Ising chain, with J₁, J₂, J₃, J₄, K and h

An infinite chain has spins σ = ±1. The energy is the sum over i of w = J₁σᵢ₋₁σᵢ + J₂σᵢ₋₂σᵢ + J₃σᵢ₋₃σᵢ + J₄σᵢ₋₄σᵢ + Kσᵢ₋₂σᵢ₋₁σᵢ − hσᵢ. Bound the least energy per site, E₀, over all sequences, for (J₁, J₂, J₃, J₄, K, h) = (−2, 1, 1, 2, 2, 6), (1, −1, 1, 1, 1, 5) and (−3, 4, 3, 2, 1, 5).

A sequence is a walk v → v′ on 16 states, the last four symbols, and w(x) is the cost of appending x. For any function u, u(v′) − u(v) telescopes, so E₀ ≥ min [w + u(v′) − u(v)] over all steps. Any cycle's mean cost is an upper bound, and the best u reaches the minimum mean cycle.

For (−2, 1, 1, 2, 2, 6), no step is cheaper than appending + to −−−+, so E₀ ≥ −2 − 1 − 1 − 2 − 2 − 6 = −14.

v | w(+) | w(−)
++++ | −2 | 2
+++− | −2 | 2
++−+ | −8 | 8
++−− | 0 | 0
+−++ | −4 | 4
+−+− | −4 | 4
+−−+ | −10 | 10
+−−− | −2 | 2
−+++ | −6 | 6
−++− | −6 | 6
−+−+ | −12 | 12
−+−− | −4 | 4
−−++ | −8 | 8
−−+− | −8 | 8
−−−+ | −14 | 14
−−−− | −6 | 6

Write the state as abde. A linear program finds the best polynomial u of each degree.
Karp's algorithm finds the cycle (++++−−−), which gives E₀ ≤ −26/7. Gaps are relative to the full range of the energy per site, from the minimum to the maximum mean cycle, 68/7.
Degree 1, 4 coefficients: u = b + 4d + 4e gives E₀ ≥ −6, a gap of 24%.
Degree 2, 10 coefficients: u = (8a + 10b + 14d + 11e − ad − 3ae − be + 9de)/5 gives E₀ ≥ −22/5, a gap of 7.1%.
Degree 3, 14 coefficients: u = (14a + 17b + 25d + 20e − ab − 3ae + 8de − 2abd − 5bde)/7 gives E₀ ≥ −26/7. Then no excess Δ = w + u(v′) − u(v) + 26/7 is negative:

v | u | Δ(+) | Δ(−)
++++ | 73/7 | 12/7 | 0
+++− | 33/7 | 0 | 0
++−+ | 3 | 4/7 | 8
++−− | −1 | 8/7 | 0
+−++ | 55/7 | 0 | 4/7
+−+− | −5/7 | 0 | 16/7
+−−+ | −25/7 | 8/7 | 76/7
+−−− | −33/7 | 0 | 8/7
−+++ | 57/7 | 0 | 44/7
−++− | 5/7 | 0 | 8
−+−+ | −3/7 | 0 | 108/7
−+−− | −43/7 | 16/7 | 64/7
−−++ | 27/7 | 0 | 60/7
−−+− | −45/7 | 12/7 | 12
−−−+ | −45/7 | 0 | 124/7
−−−− | −65/7 | 4/7 | 68/7

Δ vanishes along +−−− → −−−+ → −−++ → −+++ → ++++ → +++− → ++−− → +−−−, which repeats (++++−−−), so E₀ = (3J₁ − J₂ − 5J₃ − 5J₄ + K − h)/7 = −26/7. No other cycle ties. A cheapest fault, …(++++−−−) ++++−++++−−− (++++−−−)…, pays 4/7 on ++−+ → +−++. Now vary J₂ alone. As E₀ is concave, certificates at the crossings and limits (not shown) prove the whole table.

a ground state | E₀ | range
(+) | J₂ − 3 | J₂ ≤ −1
(++++−) | (J₂ − 19)/5 | −1 ≤ J₂ ≤ 2/3
(++++−−−) | (−25 − J₂)/7 | 2/3 ≤ J₂ ≤ 3
(++−) | (−9 − J₂)/3 | 3 ≤ J₂ ≤ 6
(+++−−) | (−7 − 3J₂)/5 | 6 ≤ J₂ ≤ 17/2
(++−−) | 2 − J₂ | J₂ ≥ 17/2

For (1, −1, 1, 1, 1, 5), no step is cheaper than appending + to −−+−, so E₀ ≥ −1 − 1 − 1 − 1 − 1 − 5 = −10.

v | w(+) | w(−)
++++ | −2 | 2
+++− | −6 | 6
++−+ | −2 | 2
++−− | −2 | 2
+−++ | −4 | 4
+−+− | −8 | 8
+−−+ | −4 | 4
+−−− | −4 | 4
−+++ | −4 | 4
−++− | −8 | 8
−+−+ | −4 | 4
−+−− | −4 | 4
−−++ | −6 | 6
−−+− | −10 | 10
−−−+ | −6 | 6
−−−− | −6 | 6

Karp's algorithm finds the cycle (++++−+−), which gives E₀ ≤ −22/7. Gaps are relative to the full range, 64/7.
Degree 1, 4 coefficients: u = b + d + 3e gives E₀ ≥ −4, a gap of 9.4%.
Degree 2, 10 coefficients: u = (6a + 11b + 9d + 21e − 2ab + ad − 2ae − 2bd − be)/7 gives E₀ ≥ −22/7. Then no excess Δ = w + u(v′) − u(v) + 22/7 is negative:

v | u | Δ(+) | Δ(−)
++++ | 41/7 | 8/7 | 0
+++− | 5/7 | 0 | 48/7
++−+ | 25/7 | 12/7 | 0
++−− | −11/7 | 24/7 | 12/7
+−++ | 29/7 | 0 | 12/7
+−+− | −11/7 | 0 | 68/7
+−−+ | 5/7 | 4/7 | 12/7
+−−− | −5 | 24/7 | 32/7
−+++ | 5 | 0 | 20/7
−++− | −9/7 | 0 | 76/7
−+−+ | 23/7 | 0 | 16/7
−+−− | −3 | 20/7 | 36/7
−−++ | 15/7 | 0 | 40/7
−−+− | −33/7 | 8/7 | 104/7
−−−+ | −5/7 | 0 | 36/7
−−−− | −53/7 | 4 | 64/7

Δ vanishes along +−+− → −+−+ → +−++ → −+++ → ++++ → +++− → ++−+ → +−+−, which repeats (++++−+−), so E₀ = (3J₂ − J₁ − J₃ − J₄ − K − 3h)/7 = −22/7. No other cycle ties. A cheapest fault, …(++++−+−) +++++−+− (++++−+−)…, pays 8/7 on ++++ → ++++. Now vary h ≥ 0 alone.

a ground state | E₀ | range
(+−) | −2 | 0 ≤ h ≤ 1
(++−+−) | (−9 − h)/5 | 1 ≤ h ≤ 7/2
(++++−+−) | (−7 − 3h)/7 | 7/2 ≤ h ≤ 7
(+) | 3 − h | h ≥ 7

For (−3, 4, 3, 2, 1, 5), no step is cheaper than appending + to −−−+, so E₀ ≥ −3 − 4 − 3 − 2 − 1 − 5 = −18.

v | w(+) | w(−)
++++ | 2 | −2
+++− | 6 | −6
++−+ | −8 | 8
++−− | 0 | 0
+−++ | −4 | 4
+−+− | 0 | 0
+−−+ | −14 | 14
+−−− | −6 | 6
−+++ | −2 | 2
−++− | 2 | −2
−+−+ | −12 | 12
−+−− | −4 | 4
−−++ | −8 | 8
−−+− | −4 | 4
−−−+ | −18 | 18
−−−− | −10 | 10

Karp's algorithm finds the cycle (+++−−−), which gives E₀ ≤ −6. Gaps are relative to the full range, 16.
Degree 1, 4 coefficients: u = 3d gives E₀ ≥ −12, a gap of 38%.
Degree 2, 10 coefficients: u = 2b + 3d + 2e − 2ad − be + de gives E₀ ≥ −6. Then no excess Δ = w + u(v′) − u(v) + 6 is negative:

v | u | Δ(+) | Δ(−)
++++ | 5 | 8 | 0
+++− | 1 | 12 | 0
++−+ | 1 | 0 | 8
++−− | 1 | 4 | 0
+−++ | 3 | 8 | 12
+−+− | −5 | 8 | 8
+−−+ | −1 | 0 | 20
+−−− | −5 | 0 | 8
−+++ | 9 | 0 | 0
−++− | 5 | 4 | 0
−+−+ | −3 | 0 | 16
−+−− | −3 | 4 | 8
−−++ | 7 | 0 | 12
−−+− | −1 | 0 | 8
−−−+ | −5 | 0 | 28
−−−− | −9 | 0 | 16

Δ vanishes along +−−− → −−−+ → −−++ → −+++ → +++− → ++−− → +−−−, which repeats (+++−−−), so E₀ = (J₁ − J₂ − 3J₃ − J₄)/3 = −6. Other cycles, such as (++++−−−), have no excess either. In all, 8 steps on 7 states lie on such cycles. The largest eigenvalue of their adjacency matrix is the root 1.1128 of x⁷ − x − 1, whose logarithm, 0.107, is the residual entropy per site. Now vary K alone.

a ground state | E₀ | range
(+) | 1 + K | K ≤ −10
(++++−−) | (K − 17)/3 | −10 ≤ K ≤ −5/2
(++++−−−) | (K − 43)/7 | −5/2 ≤ K ≤ 1
(+++−−−) | −6 | 1 ≤ K ≤ 19/3
(++−) | (1 − 3K)/3 | K ≥ 19/3